A moment hierarchy for spins 3/2 on a gyroelongated square pyramid

All 9 sites have spin s = 3/2. H = Σ J Sᵢ·Sⱼ over 20 bonds:
J = 1 on the path 1–2–…–8, 1–4, 1–5, 1–6, 1–9, 2–6, 2–7, 2–9, 3–7, 3–8, 3–9, 4–8, 4–9, 5–8
It has 262,144 states and 8 site symmetries. Enclose its ground-state energy E₀.

Bounds are rounded outwards (lower ones down, upper ones up). Gaps and percentages come from the printed bounds.

Luttinger–Tisza. As a matrix, J + diag(μ) ⪰ 0 for μ = 2.01 on {1…8} and 1.34 on {9}. Then H + ½Σ μSᵢ² is a sum of squares, and E₀ ≥ −½Σ μ s(s+1) = −½(8×2.01×3.75 + 1.34×3.75) ≥ −32.663. With s² instead, unentangled states have ⟨H⟩ ≥ −19.598.

Or split H into solvable pieces and their symmetry images, and add up the minima. S(A) sums the spins on the sites A:
  0.5 S(1,3)·S(2,4) ≥ −0.5×3×(3 + 1) = −6
  0.25 S(1,2,9)² ≥ 0.25×(1/2)×(3/2) = 0.1875; likewise S(1,4,9)², S(2,3,9)² and S(3,4,9)²
  0.5 S(1,5,6)² ≥ 0.5×(1/2)×(3/2) = 0.375; likewise S(2,6,7)², S(3,7,8)² and S(4,5,8)²
Pairs in several pieces get their full J: 2×0.5 = 1 on 1–2, 1–9 (and pairs equivalent by symmetry). Subtract the squares' s(s+1) terms, 9×3.75 = 33.75. So E₀ ≥ −6 + 4×0.1875 + 4×0.375 − 33.75 = −37.5. Luttinger–Tisza's optimum would make 0.25 S(1,2,9)² ≈ 0.10, below its minimum.

From above, couple spins of sizes a and b to c (a ⊗ b → c), step by step. In a coupled state Sᵢ acts as gᵢS(A) (projection theorem), with g = 1 at first. Joining A to B adds the energy K times the product S(A)·S(B), where K = Σ J gᵢgⱼ over the bonds between them:
  Align S(1,3) to 3: g = 1/2.
  Align S(2,4) to 3: g = 1/2.
  Align S(5,7) to 3: g = 1/2.
  Align S(6,8) to 3: g = 1/2.
  S(5,7) with S(6,8), 3 ⊗ 3 → 1: product (2 − 12 − 12)/2 = −11, K = 4×1×(1/2)×(1/2) = 1, energy −11; g scales by 1/2 and 1/2.
  S(5,6,7,8) with S₉, 1 ⊗ 3/2 → 5/2: product (8.75 − 2 − 3.75)/2 = 1.5, K = 0, energy 0; g scales by (2 + 1.5)/8.75 = 2/5 and 3/5.
  S(1,3) with S(2,4), 3 ⊗ 3 → 2: product (6 − 12 − 12)/2 = −9, K = 4×1×(1/2)×(1/2) = 1, energy −9; g scales by 1/2 and 1/2.
  S(1,2,3,4) with S(5…9), 2 ⊗ 5/2 → 1/2: product (0.75 − 6 − 8.75)/2 = −7, K = 8×1×(1/10)×(1/4) + 4×1×(1/4)×(3/5) = 0.8, energy −5.6.
So E₀ ≤ −11 − 9 − 5.6 = −25.6, with S = 1/2.

Matrix-product states of spin 1/2 keeping 10, 30 and 84 multiplets (2 s) certify E₀ ≤ −25.554, −26.064 and −26.250. From below, minimize ⟨H⟩ over moments that obey ⟨O†O⟩ ≥ 0 for O in a growing span of operators, and two commutator conditions that any ground state meets. Quadratics are Sᵢ·Sⱼ, Sᵢ×Sⱼ and the symmetric traceless tensors SᵢᵃSⱼᵇ (also with i = j). Gaps are relative to the best trial energy, −26.250:
  the identity and the 9 spins, which is Luttinger–Tisza with the best μ (8 moments, <0.1 s): E₀ ≥ −32.501, gap 24%
  + quadratics on the 20 bonds (91 moments, <0.1 s): E₀ ≥ −27.219, gap 3.7%
  + quadratics on all 36 pairs (113 moments, 0.1 s): E₀ ≥ −26.911, gap 2.5%
  + ⟨[H, Sᵢ·Sⱼ×Sₖ]⟩ = 0 (113 moments, <0.1 s): E₀ ≥ −26.834, gap 2.2%
  + ⟨[O†, [H, O]]⟩ ≥ 0 (113 moments, 0.4 s): E₀ ≥ −26.787, gap 2.0%
  + Sᵢ(Sⱼ·Sₖ) and Sᵢ·Sⱼ×Sₖ on connected sites (930 moments, 2 s): E₀ ≥ −26.500, gap 0.95%
So −2.9445 ≤ E₀/9 ≤ −2.9166. Entanglement gains at least −19.598 + 26.25 = 6.652, and the enclosure's width, 0.25, is 3.8% of that.

The quadratics gain 5.59 in reaching −26.911. That bound falls to −27.721 (14% of the gain lost) without Sᵢ·Sⱼ, falls to −31.102 (75% of the gain lost) without Sᵢ×Sⱼ and barely changes without the tensors.

Uncertified mean ⟨Sᵢ·Sⱼ⟩ in the last relaxation (trial state in brackets), for 32 of the 36 pairs:
  distance 1: −2.19 (−2.17) on 4 pairs like 1–2, −0.27 (−0.33) on 8 pairs like 1–5, −1.09 (−1.07) on 4 pairs like 1–9, −2.81 (−2.66) on 4 pairs like 5–6
  distance 2: 2.09 (2.08) on 2 pairs like 1–3, 0.07 (−0.002) on 8 pairs like 1–7, 2.09 (2.09) on 2 pairs like 5–7
The pieces' gap of 43% arises as the trial state's unrounded correlations give 0.5 S(1,3)·S(2,4) ≈ −4.3 against −6, 0.25 S(1,2,9)² ≈ 0.66 against 0.1875 and 0.5 S(1,5,6)² ≈ 2.3 against 0.375.

With ⟨H⟩ at most the trial energy, quadratics and commutators certify that in any ground state ⟨Sᵢ·Sⱼ⟩, averaged over the 8 pairs like 1–5, is in [−0.79, −0.06], out of [−3.75, 2.25]. Likewise S(S+1) ≤ 2.4, so the total spin is 1/2.